Γ₈⊗(e + t₂) Jahn–Teller model: lowest level of a sector

An electronic quartet is coupled to five degenerate vibrations aᵢ through Hermitian 4×4 matrices with ΓᵢΓₖ + ΓₖΓᵢ = 2δᵢₖ. Their number of quanta, N = Σaᵢ†aᵢ, has no cut-off, and in units of one quantum
H = N + ΣᵢΓᵢ(aᵢ + aᵢ†).
Enclose the lowest energy E among the states that H connects to a state with no quanta.

Bounds, which may include a small safety margin, are rounded outwards (lower ones down, upper ones up). Gaps, misses and percentage errors come from the printed numbers.

With A = ΣΓᵢaᵢ, anticommutation gives AA† + A†A = 2N + 5. So repeated A† generates a chain from N = 0, along which A†A takes the values 0, 5, 2, 7, 4, …. In this chain d(n) = ⟨n|H|n⟩ and β(n) = ⟨n−1|H|n⟩², counting sites from 0.
d(2j) = 2j, β(2j) = 2j.
d(2j+1) = 2j + 1, β(2j+1) = 2j+5.
Thus d = 0, 1, 2, 3, 4, 5, 6, 7, … and β = 0, 5, 2, 7, 4, 9, 6, 11, ….

For any weight q > 0, a link can lower the energy by at most qψ(n)² + (β/q)ψ(n−1)², by a completed square. So H ≥ diag R, with R(n) = d(n) − q(n) − β(n+1)/q(n+1) and q(0) = 0. The weights q(2j) = 2j and q(2j+1) = 0.4(2j+5) give
R(2j) = 2j − 2j − 2.5 = −2.5,
R(2j+1) = 2j + 1 − 0.4(2j+5) − 1 = 1.2j − 2.
So R = −2.5, −2, −2.5, −0.8, −2.5, … and E ≥ R(0) = −2.5.

Now keep sites 0 to 7 exact. For the tail, q(2j) = 0.8(2j) and q(2j+1) = 0.625(2j+5) give
R(2j) = 2j − 0.8(2j) − 1.6 = 0.4j − 1.6,
R(2j+1) = 2j + 1 − 0.625(2j+5) − 1.25 = 0.75j − 3.375.
Beyond site 7, R(n) ≥ R(9) = −0.375 ≥ x = −2.139, so there the pivots of H − x, eliminated inwards by p(n) = d(n) − x − β(n+1)/p(n+1), are at least q(n). From q(8) = 6.4, rounding down:
p(7): 9.139 − 8/6.4 → 7.889
p(6): 8.139 − 11/7.889 → 6.744
p(5): 7.139 − 6/6.744 → 6.249
p(4): 6.139 − 9/6.249 → 4.698
p(3): 5.139 − 4/4.698 → 4.287
p(2): 4.139 − 7/4.287 → 2.506
p(1): 3.139 − 2/2.506 → 2.34
p(0): 2.139 − 5/2.34 → 0.002
All are positive, so E ≥ −2.139. The state ψ = (50, −48, 27, −17, 7, −3, 1) has Σψ² = 5881 and Σdψ² = 2304 + 1458 + 867 + 196 + 45 + 6 = 4876, and the links subtract 2(2400√5 + 1296√2 + 459√7 + 119√4 + 21√9 + 3√6) ≥ 17444.2, so ⟨H⟩ ≤ (4876 − 17444.2)/5881 ≤ −2.137.

The coupling lowers the level by S = d(0) − E ≈ 2.14. Each row is a separate certificate, whose pivots keep more digits than the worked ones.
last site kept | lower (pivots) | upper (chain cut there) | gap/S | time
1 | −2.63 (tail) | −1.79 | 0.39 | 3 ms
2 | −2.63 (tail) | −1.99 | 0.30 | 3 ms
4 | −2.140 | −2.128 | 0.0056 | 3 ms
6 | −2.13769 | −2.13733 | 1.7e-4 | 3 ms
8 | −2.1376148 | −2.1376086 | 2.9e-6 | 3 ms
10 | −2.137613280 | −2.137613213 | 3.1e-8 | 4 ms
(tail): set by the least R further out.

The bound −2.5 misses by 17% of S, of which 78% is ⟨R⟩ − R(0) and 22% the dropped squares. Uncertified, ⟨N⟩ ≈ 0.827.

Second-order perturbation theory about site 0 gives 0 − 5/1 ≈ −5.000, which is too low by 134% of S. Fourth order adds (5/1²)(5/1 − 2/2) ≈ 20.000, and the sum, 15.000, is too high by 801% of S.

With the couplings scaled by λ, new round weights, and the miss and S taken from each row's upper bound:
λ | bound from the least R | E | its miss/S
0.25 | −0.3125 | [−0.2602, −0.2601] | 20%
0.5 | −1.000 | [−0.794, −0.793] | 26%
1.5 | −4.250 | [−3.763, −3.762] | 13%
2 | −6.250 | [−5.718, −5.717] | 9.3%
3 | −12.00 | [−10.89, −10.88] | 10%